Bounds from the relative motion of a pair: 9 bosons in a 3D trap at coupling 0.7

In the 3D continuum and in oscillator units, 9 bosons have H = Σ (pᵢ² + rᵢ²)/2 + Σ 0.7/rᵢⱼ, with 36 pairs. Bound the lowest energy E.

Final and intermediate bounds are rounded outwards (lower ones down, upper ones up), with their coefficients rounded in the safe direction. Gaps come from the printed bounds.

1. Hall and Post's identity. Σ pᵢ² = ((Σ pᵢ)² + Σ (pᵢ − pⱼ)²)/9, and the same holds for positions. So H is the centre of mass, at 3/2, plus 2/9 of a sum over pairs of h = −∇² + r²/4 + 3.15/r.

2. The pair. If φu > 0 and Q = r(h − ε)(φu)/φ ≥ 0, then h ≥ ε at that angular momentum, by Barta's inequality. The polynomial u is the series solution of Q = 0, cut off and rounded down.
ε = 3.36, φ = exp(−0.205r²): Q = −ru″ − (2 − 0.82r²)u′ + (3.15 − 2.13r + 0.0819r³)u.
Then u = 1 + 1.57r gives Q ≥ 0.01 + 2.815r − 2.057r² + 0.0819r³ + 0.1285r⁴ ≥ r(r − 2.11)²(0.6241 + 0.1285r), term by term.
ε = 3.43, φ = exp(−0.245r²): Q = −ru″ − (2 − 0.98r²)u′ + (3.15 − 1.96r + 0.0099r³)u.
Then u = 1 + 1.57r + 0.497r² gives Q ≥ 0.01 + 0.0035r + 0.02695r² + 0.0099r³ + 0.01554r⁴ + 0.004920r⁵ ≥ 0.
The first polynomial gives E ≥ 3/2 + 8·3.36 = 28.38, and the last E ≥ 3/2 + 8·3.43 = 28.94.

3. A tangent instead. 1/r is convex in r², so 1/r ≥ 3/(2d) − r²/(2d³) for any d > 0, which leaves a solvable oscillator. The sum of rᵢⱼ² is the particle number times the sum of squared distances from the centre of mass, so only the relative modes soften, to a frequency Ω. Here Ω² = 1 − 6.3/d³ and the constant is 37.8/d. Filling shells, the relative modes give at least 12Ω. At and near the optimized d:
d = 2: Ω = √(1 − 6.3/2³) ≥ 0.4609 and E ≥ 3/2 + 12·0.4609 + 37.8/2 ≥ 25.93
d = 2.2: Ω = √(1 − 6.3/2.2³) ≥ 0.6390 and E ≥ 3/2 + 12·0.6390 + 37.8/2.2 ≥ 26.34
d = 2.7: Ω = √(1 − 6.3/2.7³) ≥ 0.8245 and E ≥ 3/2 + 12·0.8245 + 37.8/2.7 ≥ 25.39

4. A trial state. With all 9 in exp(−r²/2), the relative motion has the oscillator energy 12, half of it kinetic, and Σ⟨1/rᵢⱼ⟩ = 36·√(2/π) ≤ 28.724.

5. The upper bound. Stretching only the relative coordinates by t gives ⟨H⟩ ≤ 3/2 + 6/t² + 6t² + 20.107/t. At t = 1.34, E ≤ 30.63.

Result: 28.94 ≤ E ≤ 30.63. Relative to the trial energy's rise above the free level, 30.63 − 27/2 = 17.13, the gaps are 13.1% (first polynomial), 9.9% (last polynomial) and 25.0% (tangent). The pair's numerical solution, which guided each ε, would raise 28.94 to 29.45 (uncertified).

Second case. 9 bosons have H = Σ (pᵢ² + rᵢ²)/2 + Σ 1.1/rᵢⱼ, with 36 pairs.

1. Hall and Post's identity. Σ pᵢ² = ((Σ pᵢ)² + Σ (pᵢ − pⱼ)²)/9, and the same holds for positions. So H is the centre of mass, at 3/2, plus 2/9 of a sum over pairs of h = −∇² + r²/4 + 4.95/r.

2. The pair.
ε = 4.11, φ = exp(−0.165r²): Q = −ru″ − (2 − 0.66r²)u′ + (4.95 − 3.12r + 0.1411r³)u.
Then u = 1 + 2.4r gives Q ≥ 0.15 + 8.76r − 5.91r² + 0.141r³ + 0.338r⁴ ≥ r(r − 2.28)²(1.682 + 0.338r), term by term.
ε = 4.32, φ = exp(−0.23r²): Q = −ru″ − (2 − 0.92r²)u′ + (4.95 − 2.94r + 0.0384r³)u.
Then u = 1 + 2.47r + 1.54r² gives Q ≥ 0.01 + 0.0465r + 2.633r² − 1.656r³ + 0.09484r⁴ + 0.05913r⁵ ≥ r²(r − 2.568)²(0.39853 + 0.05913r), term by term.
The first polynomial gives E ≥ 3/2 + 8·4.11 = 34.38, and the last E ≥ 3/2 + 8·4.32 = 36.06.

3. A tangent instead. Here Ω² = 1 − 9.9/d³ and the constant is 59.4/d. Filling shells, the relative modes give at least 12Ω. At and near the optimized d:
d = 2.2: Ω = √(1 − 9.9/2.2³) ≥ 0.2650 and E ≥ 3/2 + 12·0.2650 + 59.4/2.2 = 31.68
d = 2.4: Ω = √(1 − 9.9/2.4³) ≥ 0.5327 and E ≥ 3/2 + 12·0.5327 + 59.4/2.4 ≥ 32.64
d = 3: Ω = √(1 − 9.9/3³) ≥ 0.7958 and E ≥ 3/2 + 12·0.7958 + 59.4/3 ≥ 30.84

4. A trial state. As in the last case.

5. The upper bound. Stretching only the relative coordinates by t gives ⟨H⟩ ≤ 3/2 + 6/t² + 6t² + 31.597/t. At t = 1.5, E ≤ 38.74.

Result: 36.06 ≤ E ≤ 38.74. Relative to the trial energy's rise above the free level, 38.74 − 27/2 = 25.24, the gaps are 17.3% (first polynomial), 10.6% (last polynomial) and 24.2% (tangent). The pair's numerical solution would raise 36.06 to 36.48 (uncertified).

Third case. 9 bosons have H = Σ (pᵢ² + rᵢ²)/2 + Σ 1.6/rᵢⱼ, with 36 pairs.

1. Hall and Post's identity. Σ pᵢ² = ((Σ pᵢ)² + Σ (pᵢ − pⱼ)²)/9, and the same holds for positions. So H is the centre of mass, at 3/2, plus 2/9 of a sum over pairs of h = −∇² + r²/4 + 7.2/r.

2. The pair.
ε = 4.9, φ = exp(−0.115r²): Q = −ru″ − (2 − 0.46r²)u′ + (7.2 − 4.21r + 0.1971r³)u.
Then u = 1 + 3.6r gives Q ≥ 21.7r − 13.5r² + 0.197r³ + 0.709r⁴ ≥ r(r − 2.43)²(3.642 + 0.709r), term by term.
ε = 5.19, φ = exp(−0.2r²): Q = −ru″ − (2 − 0.8r²)u′ + (7.2 − 3.99r + 0.09r³)u.
Then u = 1 + 3.6r + 3.6r² gives Q ≥ 0.33r + 14.4r² − 8.52r³ + 0.324r⁴ + 0.324r⁵ ≥ r²(r − 2.65)²(2.041 + 0.324r), term by term.
ε = 5.314, φ = exp(−0.235r²): Q = −ru″ − (2 − 0.94r²)u′ + (7.2 − 3.904r + 0.0291r³)u.
Then u = 1 + 3.6r + 3.669r² + 1.312r³ gives Q ≥ 0.002r + 0.0024r² + 2.0494r³ − 1.3175r⁴ + 0.10676r⁵ + 0.038179r⁶ ≥ r³(r − 2.59)²(0.3045 + 0.038179r), term by term.
The first polynomial gives E ≥ 3/2 + 8·4.9 = 40.7, and the last E ≥ 3/2 + 8·5.314 ≥ 44.01.

3. A tangent instead. Here Ω² = 1 − 14.4/d³ and the constant is 86.4/d. Filling shells, the relative modes give at least 12Ω. At and near the optimized d:
d = 2.6: Ω = √(1 − 14.4/2.6³) ≥ 0.4250 and E ≥ 3/2 + 12·0.4250 + 86.4/2.6 ≥ 39.83
d = 3.3: Ω = √(1 − 14.4/3.3³) ≥ 0.7741 and E ≥ 3/2 + 12·0.7741 + 86.4/3.3 ≥ 36.97

4. A trial state. As in the last case.

5. The upper bound. Stretching only the relative coordinates by t gives ⟨H⟩ ≤ 3/2 + 6/t² + 6t² + 45.959/t. At t = 1.64, E ≤ 47.90.

Result: 44.01 ≤ E ≤ 47.90. Relative to the trial energy's rise above the free level, 47.90 − 27/2 = 34.4, the gaps are 20.9% (first polynomial), 11.3% (last polynomial) and 23.5% (tangent). The pair's numerical solution would raise 44.01 to 44.23 (uncertified).